Temple and Schur bounds for V₅ as a 5-site fragment of the honeycomb lattice

Sites 1, 2, 4, 5 are V³⁺ (s = 1); site 3 is V⁴⁺ (s = 1/2). H = Σ J Sᵢ·Sⱼ over 4 bonds (model values, cm⁻¹):
J = 40 on 1–3, 3–5
J = 30 on 3–4
J = 20 on 2–4
Bound E(S), the lowest energy of total spin S, and find the ground state's spin.

Bounds are rounded outwards (lower ones down, upper ones up), and the terms of Schur's sum are rounded up. Errors and differences come from the printed numbers.

With S(…) summing spins, H is H₀ = 40 S(1,5)·S₃ + 20 S₂·S₄ plus V = 30 S₃·S₄. If S(1,5), S(1,3,5) and S(2,4) have spins a, b and c, H₀ has Kambe's levels ε = −20 a(a+1) + 20 b(b+1) + 10 c(c+1) − 55. Also 30 S₃·S₄ ≥ −30×(1/2)×(1 + 1) = −30.

By Weyl, a sector's nth level is at least its nth ε − 30; ρ is this bound for n = 2. Its first Kambe state has ⟨H⟩ = η ≥ E, where each bond of V adds J × projection factors × the dot product of the groups it joins. V's squared elements w to other states follow from 6j symbols, and only nonzero ones are listed. Temple gives E ≥ η − Σw/(ρ − η) if η < ρ. The Schur complement gives E ≥ L if L < ρ and Σ w/(ε − 30 − L) ≤ η − L.

S = 3/2, 12 multiplets: (a, b, c) = (2, 3/2, 0) at ε = −100, (2, 3/2, 1) at −80, (1, 1/2, 1) at −60, (2, 3/2, 2) at −40, …
  η = −100 + 0 = −100, and ρ = −110.
  To (2, 3/2, 1) at −80: w = 30²×1/10 = 90
  To (2, 5/2, 1) at 20: w = 30²×2/5 = 360
  Temple fails, as η ≥ ρ.
  Schur: L = −116.74 works, as 90/6.74 + 360/106.74 ≤ 13.354 + 3.373 = 16.727 ≤ 16.74.

S = 5/2, 9 multiplets: (a, b, c) = (2, 3/2, 1) at ε = −80, (2, 3/2, 2) at −40, (1, 1/2, 2) at −20, (1, 3/2, 1) at 0, …
  η = −80 + 30×(−1/5)×(1/2)×(3/2) = −84.5, and ρ = −70.
  To (2, 3/2, 2) at −40: w = 30²×21/400 = 47.25
  To (2, 5/2, 0) at 0: w = 30²×4/15 = 240
  To (2, 5/2, 1) at 20: w = 30²×7/50 = 126
  To (2, 5/2, 2) at 60: w = 30²×7/75 = 84
  Temple: E ≥ −84.5 − 497.25/14.5 ≥ −118.80, worse than Weyl's −110.
  Schur: L = −92.63 works, as 47.25/22.63 + 240/62.63 + 126/82.63 + 84/122.63 ≤ 2.088 + 3.8321 + 1.5249 + 0.685 = 8.13 ≤ 8.13.

S = 1/2, 9 multiplets: (a, b, c) = (1, 1/2, 0) at ε = −80, (2, 3/2, 1) at −80, (1, 1/2, 1) at −60, (0, 1/2, 0) at −40, …
  η = −80 + 0 = −80. The lowest ε is degenerate, so Weyl's E ≥ −110 stands.

Diagonalization certifies −107.291 ≤ E(3/2) ≤ −107.290. Errors from that upper end, relative to η − E ≈ −100 + 107.29 = 7.29, with Schur and Ritz keeping the lowest Kambe states exactly:
  Weyl: ≥ −130 (312%)
  1 state: ≥ −116.74 (130%), ≤ −100 (100%)
  2 to 3 states: ≥ −108.17 (12%), ≤ −103.40 (53%)
  7 states: ≥ −108.10 (11%), ≤ −103.46 (53%)
  10 to 11 states: ≥ −107.302 (0.16%), ≤ −107.18 (1.5%)
Second-order perturbation theory, −100 − 90/20 − 360/120 ≈ −107.50, is too low by 2.9% of η − E.

For other spins Weyl gives E(7/2) ≥ −70 from (2, 3/2, 2), E(9/2) ≥ 30 from (2, 5/2, 2). That leaves S = 1/2 and 3/2 open. With every sector diagonalized, E(3/2) ≤ −107.29 and any other spin has E ≥ −90.38, so 3/2 is lowest, by at least 16.91 cm⁻¹.